A two-dimensional exciton on an ionized donor in a trap: a moment bootstrap for the energy, and which identities to add

Particles 1 and 2 move in the xy plane with masses 1 and 1 and charges −1 and 1, around a fixed particle 3 of charge 1. The distances of 1 and 2 from 3 are a and b, and from each other u. Throughout, ∇² stands for Σ∇ᵢ²/mᵢ and ∇f·∇g for Σ∇ᵢf·∇ᵢg/mᵢ, summed over the moving particles. Harmonic traps of frequencies 0.8 and 0.25 pull 1 and 2 towards 3. E is the ground-state energy. In units with ħ = 1, in which the Coulomb energy of unit charges at unit distance is 1,
  H = −∇²/2 + V, with V = −1/a + 1/b − 1/u + 8a²/25 + b²/32.
A large variational calculation gives E ≈ −1.70799 (computed). The task is to prove a lower bound without a basis set.

The configurations are |a − b| ≤ u ≤ a + b. The cosines of the triangle's angles at 1, 2 and 3 are c₁ = (a² + u² − b²)/(2au), c₂ = (b² + u² − a²)/(2bu) and c = (a² + b² − u²)/(2ab). The lowest state is unique and has no nodes, so it is a function of a, b and u. With Δ = ∇²,
  |∇a|² = 1, |∇b|² = 1, |∇u|² = 2, ∇a·∇b = 0, ∇a·∇u = c₁, ∇b·∇u = c₂, Δa = 1/a, Δb = 1/b, Δu = 2/u.

Let ψ be the lowest state, ⟨X⟩ the mean of X with weight |ψ|², and g = ∇ ln ψ. For any function f, ⟨f(H − E)⟩ = 0, which after integrating by parts reads
  ⟨f|g|²/2 + f(V − E) − Δf/4⟩ = 0.
For any vector field Y, integrating by parts gives
  ⟨Y·g + div Y/2⟩ = 0,
where div(h∇v) = ∇h·∇v + hΔv. Here Y and ∇f must stay bounded near the charges, have no jumps, and grow at most like a power, so that no boundary term is left. The bootstrap keeps a few of these identities, forgets that they come from a wave function, and allows any probability distribution of the configuration and of g that satisfies them. The bound is the lowest energy of any allowed distribution. An identity that this distribution already satisfies can't improve it alone. One that it violates may not either, if other distributions tie with it. To prove a bound, add the identities with multipliers, so that f and Y become sums, and κ multiplies the virial theorem, ⟨|g|²/2 − V′/2⟩ = 0, where V′ is the derivative of V with respect to a dilation, which multiplies each term by its degree in length. Completing the square in g gives
  ⟨f(V − E) − κV′/2 − Δf/4 + div Y/2 − |Y|²/(2(f + κ))⟩ ≤ 0, provided that f ≥ 0 and f + κ ≥ 0.
So if the function in these brackets is nowhere negative with E₀ in place of E, then (E − E₀)⟨f⟩ ≥ 0, and E ≥ E₀. “Proved” means that this was verified rigorously for all configurations by Bernstein subdivision. Proved bounds are rounded down, and the gaps and their percentages come from the bounds and E as printed. Limits are for ε → 0⁺, and a vanishing probability can still add to a mean that is large there. The distributions are rounded, so they meet even the kept identities only to within about 3% of their terms.

Each round scans a list of 31 simple identities for single additions, taking each f with its matching Y. It also looks for groups, by adding all the identities up to some degree and, if they gain, dropping the least useful in turn. It sets aside additions that gain too little, are numerically doubtful, or would bring more than 8 new identities or 20 in all. Of the rest it keeps the one with the largest estimate of ln(old gap/new gap)/(n + 1), even if another has a better bound. Here n is the number of identities added, and the gap is to the computed E. Any other additions shown are picked afterwards, and only if their bounds are worse and don't nearly tie. The tests on the distributions also come afterwards, and play no part in the choice.

Start with (1), (2), (3) and (4):
  (1) f = 1: ⟨|g|²⟩/2 − ⟨1/a⟩ + ⟨1/b⟩ − ⟨1/u⟩ + 8⟨a²⟩/25 + ⟨b²⟩/32 − E = 0.
  (2) Y = ∇a: ⟨∇a·g⟩ + ⟨1/a⟩/2 = 0.
  (3) Y = ∇b: ⟨∇b·g⟩ + ⟨1/b⟩/2 = 0.
  (4) Y = ∇u: ⟨∇u·g⟩ + ⟨1/u⟩ = 0.
With f = 1 and Y = 2∇a − 0.3∇b + ∇u, E ≥ −4.3 is proved, which leaves a gap of 2.6 to the computed E.
The allowed distribution with the lowest energy is about this one (computed), which no wave function has:
  probability 0.79 at a = 0.14, b = 2.36, u = 2.5 (in line on opposite sides of 3), with g = −2∇a + 0.3∇b − ∇u
  probability 0.21 at a = 1.06, b = 1, u = 0.06 (in line on the same side of 3), with g = −2∇a + 0.3∇b − ∇u

Round 1. Some of the candidate identities, tested on this distribution with E = −4.3:
  (5) Y = u∇b: ⟨u∇b·g⟩ + ⟨u/b⟩/2 + ⟨c₂⟩/2 = 0.
    Here the left side is −1.37 + 0.42 + 0.29 ≈ −0.66.
  (6) Y = u∇u: ⟨u∇u·g⟩ + 2 = 0.
    Here the left side is −7.36 + 2.00 ≈ −5.36.
  (7) f = b: ⟨b|g|²⟩/2 − ⟨1/b⟩/4 + 1 − ⟨b/a⟩ − ⟨b/u⟩ + 8⟨a²b⟩/25 + ⟨b³⟩/32 − E⟨b⟩ = 0.
    Here the left side is 10.0 − 0.1 + 1.0 − 13.5 − 4.2 + 0.09 + 0.3 + 8.9 ≈ 2.5.
  (8) Y = b∇a: ⟨b∇a·g⟩ + ⟨b/a⟩/2 = 0.
    Here the left side is −6.22 + 6.76 ≈ 0.54.
  (9) Y = b∇b: ⟨b∇b·g⟩ + 1 = 0.
    Here the left side is −1.03 + 1.00 ≈ −0.03.
  (10) f = a: ⟨a|g|²⟩/2 − ⟨1/a⟩/4 − 1 + ⟨a/b⟩ − ⟨a/u⟩ + 8⟨a³⟩/25 + ⟨ab²⟩/32 − E⟨a⟩ = 0.
    Here the left side is 1.71 − 1.46 − 1.00 + 0.27 − 3.75 + 0.08 + 0.03 + 1.43 ≈ −2.69.
  (11) Y = a∇u: ⟨a∇u·g⟩ + ⟨a/u⟩ + ⟨c₁⟩/2 = 0.
    Here the left side is −1.37 + 3.75 + 0.50 ≈ 2.88.
  (12) Y = b∇u: ⟨b∇u·g⟩ + ⟨b/u⟩ + ⟨c₂⟩/2 = 0.
    Here the left side is −7.80 + 4.25 + 0.29 ≈ −3.26.
Adding identities to those kept so far would give (computed):
  (5): no gain (meaning under about 1% of what is left to gain)
  (6), (7), (8), (9), (10) and (11): E ≥ −2.09
  (12): no gain
Keep (6), (7), (8), (9), (10) and (11). Leaving one of them out would give, for example (computed):
  (6), (7), (8), (9) and (10) alone: E ≥ −3.47
  (6), (7), (8), (9) and (11) alone: E ≥ −2.36
With f = 1 + 0.65a + 1.85b and Y = (2.33 + 3.9b)∇a + (2b − 0.9)∇b + (1 + 2.5a − 0.5u)∇u, E ≥ −2.11 is proved, which leaves a gap of 0.40.
The allowed distribution with the lowest energy is about this one (computed), which no wave function has:
  probability 0.484 at a = 0.55, b = 1.09, u = 1.64 (in line on opposite sides of 3), with g = −1.95∇a − 0.38∇b − 0.46∇u
  probability 0.34 at a = 0.17, b = 2.51, u = 2.34 (in line on the same side of 3), with g = −2.11∇a − 0.716∇b − 0.044∇u
  probability 0.11 at a = 1.3, b = 0.5, u = 0.8 (in line on the same side of 3), with g = −1.55∇a − 0.036∇b − 1.39∇u
  probability 0.066 at a = 0.05, b = 0.29, u = 0.34 (in line on opposite sides of 3), with g = −2.21∇a + 0.2∇b − 0.61∇u
  probability 0.73ε at a = 1.2, b = 1.2 + ε, u = ε (particles 1 and 2 together), with g = −1.75∇a − 0.38∇b − ∇u
  probability 0.43ε² at a = ε², b = ε + ε², u = ε (both at 3, in line on the same side of 3), with g = −2.33∇a + 0.9∇b − ∇u
  probability 0.31ε² at a = ε, b = ε + ε², u = ε² (both at 3, in line on the same side of 3), with g = −2.33∇a + 0.9∇b − ∇u

Round 2. Some of the candidate identities, tested on this distribution with E = −2.11:
  (13) The virial theorem, from ⟨[H, G]⟩ = 0 for the generator G of dilations: ⟨|g|²⟩/2 − ⟨1/a⟩/2 + ⟨1/b⟩/2 − ⟨1/u⟩/2 − 8⟨a²⟩/25 − ⟨b²⟩/32 = 0.
    Here the left side is 3.24 − 2.36 + 0.51 − 0.91 − 0.11 − 0.09 ≈ 0.28.
  (14) f = au: ⟨au|g|²⟩/2 − ⟨a/u⟩/2 − ⟨u/a⟩/4 − ⟨a⟩ + ⟨au/b⟩ − ⟨u⟩ − ⟨c₁⟩/2 + 8⟨a³u⟩/25 + ⟨ab²u⟩/32 − E⟨au⟩ = 0.
    Here the left side is 2.35 − 0.63 − 1.66 − 0.47 + 0.69 − 1.70 − 0.16 + 0.11 + 0.04 + 1.45 ≈ 0.02.
  (15) Y = au∇a: ⟨au∇a·g⟩ + ⟨u⟩ + ⟨ac₁⟩/2 = 0.
    Here the left side is −1.67 + 1.70 + 0.18 ≈ 0.21.
  (16) Y = au∇b: ⟨au∇b·g⟩ + ⟨au/b⟩/2 + ⟨ac₂⟩/2 = 0.
    Here the left side is −0.315 + 0.344 + 0.092 ≈ 0.121.
  (12) as above.
    Here the left side is −0.90 + 1.69 + 0.39 ≈ 1.18.
  (17) Y = au∇u: ⟨au∇u·g⟩ + 2⟨a⟩ + ⟨uc₁⟩/2 = 0.
    Here the left side is −1.74 + 0.94 + 0.05 ≈ −0.75.
  (5) as above.
    Here the left side is −1.16 + 0.65 + 0.39 ≈ −0.12.
Adding identities to those kept so far would give (computed):
  (13): E ≥ −2.08
  (12): E ≥ −2.03
  (14), (15), (16) and (17): E ≥ −1.94
  (5): no gain
Keep (14), (15), (16) and (17). Leaving one of them out would give, for example (computed):
  (14), (15) and (16) alone: E ≥ −2.04
With f = 1 + 0.8a + 2.422b + 0.15au and Y = (2.41 + 4.92b + 1.3au)∇a + (−0.78 + 2.9b − 0.3au)∇b + (1 + 3.3a − 0.43u − au)∇u, E ≥ −1.95 is proved, which leaves a gap of 0.24.

Round 3. Some of the candidate identities:
  (18) Y = u²∇u: ⟨u²∇u·g⟩ + 3⟨u⟩ = 0.
  (19) Y = ab∇b: ⟨ab∇b·g⟩ + ⟨a⟩ = 0.
Adding identities to those kept so far would give (computed):
  (18): E ≥ −1.890
  (12): no gain
  (19): E ≥ −1.934
Keep (18). With f = 1 + 0.9a + 2.337b + 0.25au and Y = (2.486 + 4.8b + 1.6au)∇a + (−0.8 + 3b − 0.5au)∇b + (1 + 3.4a − 0.78u − 0.9au + 0.2u²)∇u, E ≥ −1.896 is proved, which leaves a gap of 0.19.

Round 4. Some of the candidate identities:
  (20) f = ab: ⟨ab|g|²⟩/2 − ⟨a/b⟩/4 − ⟨b/a⟩/4 + ⟨a⟩ − ⟨ab/u⟩ − ⟨b⟩ + 8⟨a³b⟩/25 + ⟨ab³⟩/32 − E⟨ab⟩ = 0.
  (21) Y = ab∇a: ⟨ab∇a·g⟩ + ⟨b⟩ = 0.
  (22) Y = ab∇u: ⟨ab∇u·g⟩ + ⟨ab/u⟩ + ⟨ac₂⟩/2 + ⟨bc₁⟩/2 = 0.
Adding identities to those kept so far would give (computed):
  (13): E ≥ −1.858
  (19), (20), (21) and (22): E ≥ −1.865
Keep (13). With f = 1 + 1.8a + 3.375b + 0.7au, Y = (4.58 + 7.1b + 3.4au)∇a + (−1.9 + 4.9b − 1.4au)∇b + (1.82 + 5.7a − 1.3u − 1.3au + 0.3u²)∇u and κ = 1.6, E ≥ −1.864 is proved, which leaves a gap of 0.16.

Round 5. Some of the candidate identities:
  (23) Y = a∇b: ⟨a∇b·g⟩ + ⟨a/b⟩/2 = 0.
  (24) Y = a²∇b: ⟨a²∇b·g⟩ + ⟨a²/b⟩/2 = 0.
Adding identities to those kept so far would give (computed):
  (19): E ≥ −1.854
  (21): E ≥ −1.848
  (23): E ≥ −1.855
  (19), (23) and (24): E ≥ −1.816
  (22): no gain
Keep (19), (23) and (24). Leaving one of them out would give, for example (computed):
  (19) and (23) alone: E ≥ −1.844
  (23) and (24) alone: E ≥ −1.819
With f = 1 + 1.4a + 2.835b + 0.06au, Y = (3.782 + 5.7b + 1.7au)∇a + (−1.42 − 2.5a + 3.8b + 2a² + 0.6ab − 1.4au)∇b + (1.503 + 4.3a − 1.03u − 1.3au + 0.25u²)∇u and κ = 1, E ≥ −1.82 is proved, which leaves a gap of 0.11.
One more round was tried, but did not end in a better proved bound.

With 19 identities, the gap is 4.3% of the first one.